Certified correlations of a spin-(½, ½, 1) Heisenberg strip with three sites, two triangles and two pentagons per cell

Each cell n ∈ ℤ has spins aₙ, bₙ and cₙ of lengths ½, ½ and 1 (ħ = 1), and

H = Σₙ [aₙ·bₙ + 1.5 (aₙ·aₙ₊₁ + aₙ·bₙ₊₁ + bₙ·aₙ₊₁ + bₙ·cₙ) + cₙ·cₙ₊₁].

Bound the mean of O = cₙ·bₙ₊₁, averaged over n, in every ground state, and then other correlations.

Bounds, including those on probabilities, are rounded outwards (lower ones down, upper ones up). Widths and probabilities come from the printed bounds.

The spectrum of O runs from −1 to 0.5. A matrix-product state of bond dimension χ = 48 has energy at most U = −3.5956 per cell. A ground state of H is a trial state for H + tΣₙO, so if that operator's energy is at least L(t), then t⟨O⟩ ≥ L(t) − U.

For t = 2, that operator is the sum of the translates of

K = 1.5 a₁·b₁ − 0.5 a₂·b₂ + 1.5 a₁·a₂ + 1.5 a₁·b₂ + 1.5 b₁·a₂ + 1.5 b₂·c₂ + c₁·c₂ + 2 c₁·b₂.

The lowest sectors of K begin at −4.417 for total spin 0, −4.320 for 1 and −3.161 for 2. So ⟨O⟩ ≥ (−4.417 + 3.5956)/2 ≥ −0.411.

Averaged over translations, any state's density matrix on the consecutive sites c₁, a₂, b₂, c₂, a₃, b₃, c₃, a₄, b₄ (written c₁…b₄) has equal marginals on its first and last six spins. Minimizing the energy over all such matrices, at round values of t picked with hindsight from the optimization below, gives:

t | L(t) | ⟨O⟩
−20 | −13.466 | ≤ 0.494
−10 | −8.503 | ≤ 0.491
−5 | −6.057 | ≤ 0.493
0.5 | −3.576 | ≥ 0.039
1 | −3.408 | ≥ 0.187
2 | −3.657 | ≥ −0.031

With t optimized for each side, and shown rounded, the interval closes as follows. Each row rests on separate certificates, which are not printed. At infinite t, H drops out, which leaves a bound on O alone, such as an end of its spectrum. Widths are fractions of the operator's spectral range.

best cluster tried of each length, by L(0) | L(0) | best t (lower, upper) | ⟨O⟩ | width | time
a₁…c₂ | −4.664 | 1.865, −∞ | −0.402 to 0.5 | 60% | 0.1 s
c₁…c₃ | −4.201 | 1.606, −∞ | −0.140 to 0.5 | 43% | 0.2 s
c₁…a₄ | −3.851 | 1.252, −21 | 0.087 to 0.499 | 27% | 0.3 s
c₁…b₄ | −3.768 | 1.243, −7.7 | 0.202 to 0.491 | 19% | 1 s

Without any U, c₁…b₄ allows −1 to 0.5; with U = −2.62499 (χ = 1), −0.470 to 0.5; with U = −3.116 (χ = 2), −0.149 to 0.5; with U = −3.43 (χ = 4), 0.074 to 0.5; with U = −3.545 (χ = 8), 0.162 to 0.496.

The same method bounds other means. The last two columns, from the density matrix that gives L(0) and from the trial state, are uncertified.

operator | spectral range | proved on c₁…b₄ | width | at L(0) | trial state
aₙ·bₙ | 1 | 0.025 to 0.249 | 22% | 0.201 | 0.200
aₙ·aₙ₊₁ | 1 | −0.474 to −0.137 | 34% | −0.356 | −0.340
aₙ·bₙ₊₁ | 1 | −0.555 to −0.123 | 43% | −0.352 | −0.322
bₙ·aₙ₊₁ | 1 | −0.549 to −0.108 | 44% | −0.340 | −0.322
bₙ·cₙ | 1.5 | −0.937 to −0.424 | 34% | −0.731 | −0.737
cₙ·cₙ₊₁ | 3 | −1.443 to −1.047 | 13% | −1.299 | −1.214
cₙ·aₙ₊₁ | 1.5 | 0.072 to 0.498 | 28% | 0.379 | 0.388
aₙ·cₙ | 1.5 | −0.656 to −0.074 | 39% | −0.394 | −0.385
cₙ·bₙ₊₁ | 1.5 | 0.202 to 0.491 | 19% | 0.399 | 0.394

These averages over n have consequences. The term aₙ·bₙ has a positive mean energy, at least 0.025. The spins bₙ and cₙ add up to ½ with mean probability 61.6 to 95.8%. The spins cₙ and cₙ₊₁ are entangled for at least some n, as −1.047 < −1, the limit for separable states.